Width of the first band of the optical superlattice −1.5 cos 2x + cos 4x

An atom on the infinite line has H = −d²/dx² + V with V = −1.5 cos 2x + cos 4x, of period π, in recoil units. Bound the width of band 1, counting the lowest as 1.

Bounds are rounded outwards (lower ones down, upper ones up). Percentages, and bounds on the width for this V, come from the printed numbers.

V is even, so by Floquet theory gap n lies between the levels aₙ and bₙ that grow out of cos nx and sin nx. Band 1 runs from a₀ to min(a₁, b₁), and bounding all three as below shows that these are a₀ and a₁. Subdividing the period proves V ≥ v = −1.29, against −2.5 from the amplitudes alone.

a₀ is the lowest level among 1, cos 2x, cos 4x, …, where
V × 1 = −1.5 cos 2x + cos 4x
V cos 2x = −0.75 + 0.5 cos 2x − 0.75 cos 4x + 0.5 cos 6x
V cos 4x = 0.5 − 0.75 cos 2x − 0.75 cos 6x + 0.5 cos 8x
Twice the mean of f(H − E)g, for f and g up to cos 4x, is the matrix

  [−2E, −1.5, 1]
  [−1.5, 4.5 − E, −0.75]
  [1, −0.75, 16 − E]

At E = −0.2546 its pivots in Gaussian elimination (exact in sign) are 0.509, 0.336 and −0.0631. As one is negative, min–max gives a₀ < −0.2546. On the omitted waves H − E ≥ q² + v − E, where q ≥ 6 is the wave number. So the Schur complement is at least the matrix minus Σ uuᵀ/(q² + v − E), with u each wave's column of couplings. For the lower bound take E = −0.2552:

omitted | u | denominator
cos 6x | (0, 0.5, −0.75) | 36 − 1.29 + 0.2552 = 34.9652
cos 8x | (0, 0, 0.5) | 64 − 1.29 + 0.2552 = 62.9652

The entries that change are
(2, 2): 4.7552 − 0.25/34.9652 ≈ 4.74805
(2, 3): −0.75 + 0.375/34.9652 ≈ −0.73928
(3, 3): 16.2552 − 0.5625/34.9652 − 0.25/62.9652 ≈ 16.23514

The pivots become 0.510, 0.340 and 0.0351. As none is negative, a₀ ≥ −0.2552.

a₁ is the lowest level among cos x, cos 3x, cos 5x, …, where
V cos x = −0.75 cos x − 0.25 cos 3x + 0.5 cos 5x
V cos 3x = −0.25 cos x − 0.75 cos 5x + 0.5 cos 7x
V cos 5x = 0.5 cos x − 0.75 cos 3x − 0.75 cos 7x + 0.5 cos 9x
Up to cos 5x the matrix is

  [0.25 − E, −0.25, 0.5]
  [−0.25, 9 − E, −0.75]
  [0.5, −0.75, 25 − E]

At E = 0.2336 its pivots are 0.0164, 4.96 and −0.00720. As one is negative, a₁ < 0.2336. For the lower bound take E = 0.2335:

omitted | u | denominator
cos 7x | (0, 0.5, −0.75) | 49 − 1.29 − 0.2335 = 47.4765
cos 9x | (0, 0, 0.5) | 81 − 1.29 − 0.2335 = 79.4765

The entries that change are
(2, 2): 8.7665 − 0.25/47.4765 ≈ 8.76123
(2, 3): −0.75 + 0.375/47.4765 ≈ −0.74210
(3, 3): 24.7665 − 0.5625/47.4765 − 0.25/79.4765 ≈ 24.75151

The pivots become 0.0165, 4.97 and 0.210. As none is negative, a₁ ≥ 0.2335.

So 0.4881 ≤ a₁ − a₀ ≤ 0.4888. With other numbers of waves in each sector:

waves | a₀ | a₁ | uncertainty/width | time
1 | [−0.40, 0.01] | [0.230, 0.251] | 88% | 5 ms
2 | [−0.257, −0.237] | [0.2330, 0.2429] | 6.1% | 7 ms
3 | [−0.25517, −0.25466] | [0.233579, 0.233598] | 0.11% | 5 ms
4 | [−0.2551434, −0.2551403] | [0.2335801, 0.2335813] | 0.00088% | 6 ms

The width therefore lies in [0.4887204, 0.4887247], about 49% of the free value 1 − 0.

A band's Wannier function is centred on x = 0 if its two edges have the same parity, and on π/2 otherwise (Kohn, Zak). Certified with up to 24 waves, and rounded outwards:

band | bottom | top | centre
1 | a₀ ≥ −0.26 | a₁ ≤ 0.24 | 0
2 | b₁ ≥ 1.53 | b₂ ≤ 3.45 | 0
3 | a₂ ≥ 4.66 | a₃ ≤ 8.97 | 0

Changing one amplitude:

amplitude of cos 4x | width of band 1
−1 | [0.405, 0.406]
0 | [0.451, 0.452]
0.5 | [0.471, 0.472]
1 | [0.488, 0.489]
2 | [0.512, 0.513]
3 | [0.523, 0.524]